Zero-energy scattering off a soft barrier

(a) In three dimensions H = −∇² + V (ħ²/2m = 1), with V = 2/r − 2 for r < 1 and V = 0 beyond. The regular zero-energy solution with ℓ = 0 has the radial part 1 − a/r outside. Enclose a.
(b) The regular zero-energy solution with ℓ = 1 has the radial part r(1 − a/r³) outside. The rest is as in (a).
(c) The regular zero-energy solution with ℓ = 2 has the radial part r²(1 − a/r⁵) outside. The rest is as in (a).

Bounds are rounded outwards (lower ones down, upper ones up). Gaps and percentages come from the rounded numbers as printed.

(a) Write that part as f. Then f + Kf = 1, where K takes each rⁿ in Vf to (n + 3 − rⁿ⁺²)/((n + 2)(n + 3)). K is positive for the product (f, g) = ∫Vfg r²dr, and a = (1, (1 + K)⁻¹1). The Born terms are mₖ = (1, Kᵏ1).

m₀ = (1, 1) = 1 − 2/3 = 1/3. As K ≥ 0, a ≤ 1/3 < 0.3333334.

K1 = 1 − r + r²/3, so m₁ = (1, K1) = 1 − 4/3 + 2/3 − 2/15 = 1/5. Schwinger's a ≥ 2(1, g) − (g, (1 + K)g) with constant g gives a ≥ m₀²/(m₀ + m₁) = (1/3)²/(8/15) = 5/24 > 0.2083333.

m₂ = (K1, K1) = 1 − 2 + 11/6 − 14/15 + 7/27 − 2/63 = 241/1890. The same step on m₀ − a = (1, K(1 + K)⁻¹1) gives a ≤ m₀ − m₁²/(m₁ + m₂) = 1/3 − (1/5)²/(619/1890) = 1961/9285 < 0.2112009.

K²1 = 13/18 − r + 2r²/3 − 2r³/9 + r⁴/30, so m₃ = (K1, K²1) = 13/18 − 44/27 + 49/27 − 169/135 + 17/30 − 158/945 + 4/135 − 1/405 = 233/2835. With g spanned by 1 and K1, the matrix of 1 + K is M = [[8/15, 619/1890], [619/1890, 1189/5670]], and b = (m₀, m₁) gives a ≥ b·M⁻¹b = 5/24 + (−71/15120)²/(16343/1905120) = 17234/81715 > 0.2109037.

So 0.2109037 ≤ a ≤ 0.2112009, a gap of 0.14% of a itself. Numerically (uncertified) a ≈ 0.21090923. On the same scale the lower bounds 0.2083333 and 0.2109037 miss it by 1.2% and 0.0026%, and the upper bounds 0.3333334 and 0.2112009 by 58% and 0.14%. The partial sums of the Born series Σ(−1)ᵏmₖ are 0.333, 0.133, 0.261 and 0.179.

(b) Write that part as rf. Then f + Kf = 1, where K takes each rⁿ in Vf to ((n + 5)/3 − rⁿ⁺²)/((n + 2)(n + 5)). K is positive for the product (f, g) = (1/3)∫Vfg r⁴dr, and a = (1, (1 + K)⁻¹1).

m₀ = (1, 1) = 1/6 − 2/15 = 1/30. As K ≥ 0, a ≤ 1/30 < 0.03333334.

K1 = 1/3 − r/2 + r²/5, so m₁ = (1, K1) = 1/18 − 1/9 + 7/90 − 2/105 = 1/315. Schwinger's a ≥ 2(1, g) − (g, (1 + K)g) with constant g gives a ≥ m₀²/(m₀ + m₁) = (1/30)²/(23/630) = 7/230 > 0.03043478.

m₂ = (K1, K1) = 1/54 − 8/135 + 43/540 − 1/18 + 1/50 − 2/675 = 1/2700. The same step on m₀ − a = (1, K(1 + K)⁻¹1) gives a ≤ m₀ − m₁²/(m₁ + m₂) = 1/30 − (1/315)²/(67/18900) = 143/4690 < 0.03049041.

K²1 = 1/15 − r/6 + r²/6 − 7r³/90 + r⁴/70, so m₃ = (K1, K²1) = 1/270 − 2/135 + 217/8100 − 398/14175 + 83/4536 − 314/42525 + 23/13500 − 1/5775 = 863/18711000. With g spanned by 1 and K1, the matrix of 1 + K is M = [[23/630, 67/18900], [67/18900, 7793/18711000]], and b = (m₀, m₁) gives a ≥ b·M⁻¹b = 7/230 + (−1/16100)²/(15551/215176500) > 0.03048816.

So 0.03048816 ≤ a ≤ 0.03049041, a gap of 0.0074% of a itself. Numerically (uncertified) a ≈ 0.030488193. On the same scale the lower bounds 0.03043478 and 0.03048816 miss it by 0.18% and under 0.001%, and the upper bounds 0.03333334 and 0.03049041 by 9.3% and 0.0073%. The partial sums of the Born series Σ(−1)ᵏmₖ are 0.0333, 0.0302, 0.0305 and 0.0305.

(c) Write that part as r²f. Then f + Kf = 1, where K takes each rⁿ in Vf to ((n + 7)/5 − rⁿ⁺²)/((n + 2)(n + 7)). K is positive for the product (f, g) = (1/5)∫Vfg r⁶dr, and a = (1, (1 + K)⁻¹1).

m₀ = (1, 1) = 1/15 − 2/35 = 1/105. As K ≥ 0, a ≤ 1/105 < 0.0095239.

K1 = 1/5 − r/3 + r²/7, so m₁ = (1, K1) = 1/75 − 16/525 + 1/42 − 2/315 = 1/3150. Schwinger's a ≥ 2(1, g) − (g, (1 + K)g) with constant g gives a ≥ m₀²/(m₀ + m₁) = (1/105)²/(31/3150) = 2/217 > 0.0092165.

m₂ = (K1, K1) = 1/375 − 26/2625 + 19/1260 − 166/14175 + 17/3675 − 2/2695 = 311/21829500. The same step on m₀ − a = (1, K(1 + K)⁻¹1) gives a ≤ m₀ − m₁²/(m₁ + m₂) = 1/105 − (1/3150)²/(7241/21829500) = 1402/152061 < 0.0092200.

So 0.0092165 ≤ a ≤ 0.0092200, a gap of 0.038% of a itself. Numerically (uncertified) a ≈ 0.00921991. On the same scale the lower bound misses it by 0.037%, and the upper bounds 0.0095239 and 0.0092200 by 3.3% and under 0.01%. The partial sums of the Born series Σ(−1)ᵏmₖ are 0.00952, 0.00921 and 0.00922.